An electron in a hard sphere with a magnetic field

In atomic units and without spin, H = ½(p + A)², with A = 2(−y, x, 0), in the continuum ball r < 1, with ψ = 0 at its wall. Enclose E, the lowest level with L_z = −2 and odd parity in z. Levels are counted within that sector.

Bounds are rounded outwards (lower ones and floors down, upper ones up). Gaps come from the printed numbers.

Split off U = 2(x² + y²), which is at least 0 in the ball. The rest, including 2L_z, separates, and local energies bound its first levels:
level | orbital | at least
1 | 4f | 20.41
2 | 6h | 39.76
3 | 5f | 50.25

Try f = r³(1 − r)Y(3, −2), where Y(ℓ, m) are normalized spherical harmonics with Condon–Shortley signs.
  (x² + y²)Y(3, −2) = r²[(2/3)Y(3, −2) − (2√11/33)Y(5, −2)], and ⟨r²⟩ = 15/26.
With ⟨½p²⟩ = 55/2, E ≤ 27.5 − 4 + 10/13 ≤ 24.27, and the variance is 381.0. Temple's bound E ≥ ⟨H⟩ − variance/(ρ − ⟨H⟩) needs a floor ρ under level 2 but above ⟨H⟩, and 39.76 is one.

With ρ = 39.76 as the floor for level 2, the single function f gives E ≥ 24.269 − 381.0/15.49 ≥ −1. Two orthogonal functions, each normalized, do better:
function | row of H | row of H² | coefficient
r³(1 − r)Y(3, −2) | 24.2692, 11.6779 | 969.978, 2009.425 | 20
r³(1 − r)(r − 3/4)Y(3, −2) | 11.6779, 63.8333 | 2009.425, 8168.627 | −5
That mixture has ⟨H⟩ ≈ 8967.9325/425 ≈ 21.1010, ⟨H²⟩ ≈ 190321.875/425 ≈ 447.816 and variance 2.56, so 20.96 ≤ E ≤ 21.11.

Lehmann's lower bound is Temple's for the best mixture. Here it and Ritz's upper bound use polynomials in r, x, y and z that vanish at the wall, and Δ ≈ 19.3 is the distance to level 2.
degree | functions | Lehmann from 39.76 | Ritz | gap/Δ | seconds, given the matrices
4 | 1 | −1 | 25 | 1.3 | 0.003
5 | 2 | 20.96 | 21.08 | 0.0062 | 0.003
6 | 4 | 20.979 | 21.078 | 0.0051 | 0.003
7 | 6 | 21.0599 | 21.0611 | 6.2e-5 | 0.004
8 | 9 | 21.06061 | 21.06104 | 2.2e-5 | 0.004
10 | 16 | 21.06100695 | 21.06100758 | 3.3e-8 | 0.003

The best function has ⟨x² + y²⟩ ≈ 0.321 (f has 0.385), and its largest weights are 0.99989 on Y(3, −2) and 1.1e-4 on Y(5, −2) (uncertified).

Scaling the applied field:
factor | steps in s | level 2's floor before | after | lower | upper
0.1 | 0 | 43.36 | 43.36 | 24.0220 | 24.0221
0.3 | 0 | 42.56 | 42.56 | 23.2739 | 23.2740
0.7 | 0 | 40.96 | 40.96 | 21.9328 | 21.9329
1 | 0 | 39.76 | 39.76 | 21.0610 | 21.0611
1.3 | 0 | 38.56 | 38.56 | 20.3019 | 20.3020